Testing second-order perturbation theory for a quadratic-plus-sextic potential in three dimensions

(a) A particle in three dimensions has H = −∇² + V with V = r⁶/80 + r² (ħ²/2m = 1). E₀ is its lowest energy. Let C be the energy through second order in P = r⁶/80. First order is too high and the second-order term is negative, which suggests E₀ ≥ C. Prove or refute this.
(b) As in (a), with V = r⁶/40 + r² and P = r⁶/40.

Bounds are rounded outwards (lower ones down, upper ones up), and in the proof C is rounded towards E₀. Gaps and percentages come from the rounded numbers as printed.

(a) The ground state has no node, so work among radial states. Here ∇²ψ = ψ″ + 2ψ′/r, with weight r².

Without P the state is φ = e^(−r²/2), at energy 3. Averaging over the normalized φ², ⟨rⁿ⁺²⟩/⟨rⁿ⟩ = (n + 3)/2, so ⟨r²⟩ = 3/2, ⟨r⁴⟩ = 15/4, ⟨r⁶⟩ = 105/8, ⟨r⁸⟩ = 945/16, ⟨r¹⁰⟩ = 10395/32 and ⟨r¹²⟩ = 135135/64. Then the first order is ⟨r⁶/80⟩ = 21/128. The correction gφ solves −∇²g + 2rg′ = 21/128 − r⁶/80, and matching powers gives g = −r⁶/960 − 7r⁴/1280 − 7r²/256. The second order is
  ⟨g(P − 21/128)⟩ = ⟨−r¹²/76800 − 7r¹⁰/102400 − 7r⁸/20480 + 7r⁶/40960 + 147r⁴/163840 + 147r²/32768⟩ = −9009/327680 − 14553/655360 − 1323/65536 + 147/65536 + 441/131072 + 441/65536 = −9429/163840
so C = 3 + 21/128 − 9429/163840 < 3.1066.

For real W(r), integrating ‖ψ′ + Wψ‖² by parts gives H = A†A + U, with A = d/dr + W and U = V + div W − W², where div W = W′ + 2W/r (it is enough to treat ψ that vanish near r = 0). As A†A ≥ 0, E₀ ≥ inf U, and a number lies under U if the difference can be written with no negative term. With W = kr³ + br² + ar, U = (1/80 − k²)r⁶ − 2bkr⁵ − (2ak + b²)r⁴ − 2abr³ + (−a² + 5k + 1)r² + 4br + 3a, and inf U is largest near a = 1.07, b = −0.0676 and k = 0.0591. For W = 7r³/120 − 3r²/40 + 13r/12,
  div W = 7r²/24 − 3r/10 + 13/4 and W² = 49r⁶/14400 − 7r⁵/800 + 1901r⁴/14400 − 13r³/80 + 169r²/144
  U = 131r⁶/14400 + 7r⁵/800 − 1901r⁴/14400 + 13r³/80 + 17r²/144 − 3r/10 + 13/4
  U − 311/100 = (r − 3/2)²[(r − 1)²(131r²/14400 + 781r/14400 + 3169/57600) + 119r/28800 + 83/11520] + 49r²/76800 + 7r/2400 ≥ 0
so E₀ ≥ 311/100 = 3.11. That exceeds C, so the claim is true here.

Upper bound. The mean energy of any trial state is at least E₀. The state ψ = e^(−ar²/2) has ⟨rⁿ⁺²⟩/⟨rⁿ⟩ = (n + 3)/(2a), and kinetic energy 3a/2. So ⟨H⟩ = 3a/2 + 21/(128a³) + 3/(2a), which has a minimum near a = 1.12, and a = 9/8 gives E₀ ≤ 27/16 + 28/243 + 4/3 = 12193/3888 < 3.1361.

So 3.1100 ≤ E₀ ≤ 3.1361, a gap of 0.83% of the zero-point energy. Numerically (uncertified) E₀ ≈ 3.13035. On the same scale the lower bound misses it by 0.65%, and the upper by 0.18%. C ≈ 3.10651 lies below the numerical E₀ by 0.76% of that scale.

(b) Without P the state is φ = e^(−r²/2), at energy 3. Averaging over the normalized φ², ⟨rⁿ⁺²⟩/⟨rⁿ⟩ = (n + 3)/2, so ⟨r²⟩ = 3/2, ⟨r⁴⟩ = 15/4, ⟨r⁶⟩ = 105/8, ⟨r⁸⟩ = 945/16, ⟨r¹⁰⟩ = 10395/32 and ⟨r¹²⟩ = 135135/64. Then the first order is ⟨r⁶/40⟩ = 21/64. The correction gφ solves −∇²g + 2rg′ = 21/64 − r⁶/40, and matching powers gives g = −r⁶/480 − 7r⁴/640 − 7r²/128. The second order is
  ⟨g(P − 21/64)⟩ = ⟨−r¹²/19200 − 7r¹⁰/25600 − 7r⁸/5120 + 7r⁶/10240 + 147r⁴/40960 + 147r²/8192⟩ = −9009/81920 − 14553/163840 − 1323/16384 + 147/16384 + 441/32768 + 441/16384 = −9429/40960
so C = 3 + 21/64 − 9429/40960 < 3.098.

With W = br³ + ar, U = (1/40 − b²)r⁶ − 2abr⁴ + (−a² + 5b + 1)r² + 3a, and inf U is largest near a = 1.06 and b = 0.0464. For W = r³/20 + 17r/16,
  div W = r²/4 + 51/16 and W² = r⁶/400 + 17r⁴/160 + 289r²/256
  U = 9r⁶/400 − 17r⁴/160 + 31r²/256 + 51/16
  U − 19/6 = 9r⁶/400 − 17r⁴/160 + 31r²/256 + 1/48 = (r² − 29/12)²(9r²/400 + 1/400) + 17r²/9600 + 359/57600 ≥ 0
so E₀ ≥ 19/6 > 3.166. That exceeds C, so the claim is true here.

Upper bound. The state ψ = e^(−ar²/2) has ⟨rⁿ⁺²⟩/⟨rⁿ⟩ = (n + 3)/(2a), and kinetic energy 3a/2. So ⟨H⟩ = 3a/2 + 21/(64a³) + 3/(2a), which has a minimum near a = 1.20, and a = 5/4 gives E₀ ≤ 15/8 + 21/125 + 6/5 = 3243/1000 = 3.243.

So 3.166 ≤ E₀ ≤ 3.243, a gap of 2.4% of the zero-point energy. Numerically (uncertified) E₀ ≈ 3.2271. On the same scale the lower bound misses it by 1.9%, and the upper by 0.49%. C ≈ 3.0979 lies below the numerical E₀ by 4.0% of that scale.